Ground-state conditions on ⟨ZZ⟩ for the transverse-field Ising ferromagnet on a five-coordinated hexagonal net, J = (−1, −0.4, −0.2), h = 2.5

Spins 1/2 with Pauli matrices X, Y, Z sit on an infinite five-coordinated hexagonal net. Its 3D cell has six sites (A1 to A6), and A3(0,−1,1) is A3 shifted by (0,−1,1) cells. Each cell's 15 bonds form three symmetry classes:
class 1, J₁ = −1: A1–A3(0,−1,1), A1–A6(1,0,−1), A2–A3, A2–A4(1,0,1), A4–A5(0,1,1), A5–A6 (making chains)
class 2, J₂ = −0.4: A1–A2, A1–A5, A2–A5(0,0,1), A3–A4, A3–A6(0,0,−1), A4–A6 (making chains)
class 3, J₃ = −0.2: A1–A4(0,−1,0), A2–A6(1,0,0), A3–A5 (making dimers)
H = Σ J ZᵢZⱼ − h Σ Xᵢ counts each bond once, with h = 2.5. Bound z₁, the mean of ⟨ZZ⟩ over the class-1 bonds, from both sides, for every periodic state that has the least energy per site, e.

Bounds and ranges are rounded outwards (lower ends down, upper ends up). Widths and percentages come from the printed numbers.

Let z₁, z₂, z₃ be the means of ⟨ZZ⟩ over each class and x that of ⟨X⟩ over the sites. Then e = −z₁ − 0.4 z₂ − 0.1 z₃ − 2.5 x. A ground state is stationary, ⟨[H, O]⟩ = 0 for any local O. It is also stable, ⟨P†[H, P]⟩ ≥ 0, as no local operator P can lower its energy (Bratteli–Kishimoto–Robinson). Both conditions are linear in the state, so they survive averaging over symmetries.

Call A1 site 0 and its neighbours A3(0,−1,1), A6(1,0,−1), A2, A5, A4(0,−1,0) sites 1 to 5. Then
  [H, Z₀]/2i = 2.5 Y₀
  [H, Y₀]/2i = −2.5 Z₀ + X₀Z₁ + X₀Z₂ + 0.4 X₀Z₃ + 0.4 X₀Z₄ + 0.2 X₀Z₅
For P = aZ₀ + ibY₀, stability reads a²(2.5 x) + 2ab(2.5) + b²(2.5 x + 2z₁ + 0.8 z₂ + 0.2 z₃) ≥ 0 for all real a and b. So x > 0 and, since |⟨ZZ⟩| ≤ 1, the determinant gives 2.5 x² + 3x ≥ 2.5. That alone proves x ≥ 0.566.
Stationarity of Y₀Z₁, with equivalent strings merged, is
  x + 2.5 ⟨Y₀Y₁⟩ − 2.5 z₁ + ⟨X₀Z₁Z₂⟩ + 0.4 ⟨X₀Z₁Z₃⟩ + 0.4 ⟨X₀Z₁Z₄⟩ + 0.2 ⟨X₀Z₁Z₅⟩ = 0.

Any state bounds e from above. These repeat a unit along the given cell vectors, perhaps with commuting or disjoint gates on top, so that interval arithmetic can evaluate them on the infinite lattice.
optimized unit | repeated by | e ≤
six unentangled spins | (1,0,0) (0,1,0) (0,0,1) | −2.5416
six spins with 15 commuting gates exp(−iθSᶻSᶻ), one a bond, in local axes | (1,0,0) (0,1,0) (0,0,1) | −2.6123
one 10-site and one 8-site cluster | (1,1,−2) (1,0,0) (0,1,1) | −2.5930
one 11-site and one 7-site cluster joined by two 4-site gates | (1,1,−1) (1,0,1) (0,1,1) | −2.6024

The matrix ⟨P†Q⟩ over any list of operators is positive semidefinite in every state. A ground state averaged over symmetries keeps its energy, so entries can be equated under translations and 6 point operations, and many vanish or coincide by spin symmetries and time reversal. Optimizing over the remaining entries, or moments, is a semidefinite program, whose dual certificate is verified in interval arithmetic. The list is centred on A1, with 1 included, and reach is the sum of an operator's sites' distances from the centre, in bonds. This positivity uses X, Y, Z to reach 2 (66); H's own bond strings to reach 1 (5); other Pauli strings on bonds to reach 1 (40). Stability uses X, Y, Z to reach 1 (18); bond strings to reach 1 (45). The equations come from those short products O of two listed operators whose commutator needs no new moment. Each row minimizes and maximizes z₁, and also e where no trial energy is assumed.
row | constraints | moments | equations | z₁ | width, of the possible 2 | e | seconds for z₁
1 | positivity, and e at most the unentangled state's | 725 | 0 | 0.024 to 0.608 | 29% | ≥ −2.6368 | 0.6
2 | positivity, and e at most the best trial state's | 725 | 0 | 0.137 to 0.449 | 16% | ≥ −2.6368 | 0.6
3 | positivity and stationarity, with no trial state | 725 | 21 | −0.774 to 0.774 | 77% | −2.6367 to 2.6367 | 0.5
4 | row 3, and stability for P on one site | 725 | 21 | 0.143 to 0.428 | 14% | −2.6367 to −2.5055 | 0.6
5 | row 3, and stability for sums of one-site operators | 725 | 21 | 0.181 to 0.382 | 10% | −2.6367 to −2.5878 | 0.5
6 | row 5, with bond strings in those sums | 1117 | 81 | 0.188 to 0.319 | 6.6% | −2.6365 to −2.6110 | 2
7 | row 6 without stationarity | 1117 | 0 | 0.183 to 0.348 | 8.3% | −2.6368 to −2.6097 | 2
8 | row 6, and e at most the best trial state's | 1117 | 81 | 0.188 to 0.319 | 6.6% | ≥ −2.6365 | 2
9 | row 8 with longer lists | 3301 | 122 | 0.196 to 0.299 | 5.2% | ≥ −2.6269 | 36

Row 9 takes X, Y, Z to reach 3 (189); H's own bond strings to reach 3 (25) for positivity. The trial energy alone (row 2) leaves a window of 0.312, stability and stationarity alone (row 6) leave 0.131, and together (row 8) they leave 0.131. With no wavefunction at all, the conditions prove e ≤ −2.6110, which beats the unentangled state but not the best one.

The rows' certificates aren't printed. Row 9 gives the best lower bound on e, and a trial state the best upper one. So −2.6269 ≤ e ≤ −2.6123, which is 0.0707 to 0.0853 below the unentangled state's −2.5416. Quantum Monte Carlo on 768 sites at temperature 1/10 gives an uncertified −2.6215 ± 0.0008.
The result is 0.196 ≤ z₁ ≤ 0.299, from row 9. The unentangled state has 0.306, which is ruled out, and the best trial state has 0.187, which is ruled out. Row 8 also bounds other symmetry-averaged means:
mean | proved range
z₂ | 0.065 to 0.244
z₃ | 0.010 to 0.222
x | 0.874 to 0.957
ZZ on A1–A2(0,0,−1) (2 steps apart) | −0.035 to 0.220
ZZ on A1–A3(0,−1,0) (2 steps apart) | −0.078 to 0.220
ZZ on A1–A1(0,0,1) (3 steps apart) | −0.119 to 0.259

At other fields, row 6 needs no trial state to give:
h | z₁ | e | width of e's range, relative to its lower end
1 | 0.258 to 0.887 | −1.6713 to −1.1883 | 29%
1.5 | 0.256 to 0.742 | −1.8942 to −1.6587 | 12%
2 | 0.222 to 0.539 | −2.2177 to −2.1318 | 3.9%
3 | 0.161 to 0.201 | −3.1053 to −3.0954 | 0.32%
3.5 | 0.140 to 0.157 | −3.5878 to −3.5828 | 0.14%
4.5 | 0.110 to 0.116 | −4.5669 to −4.5650 | 0.042%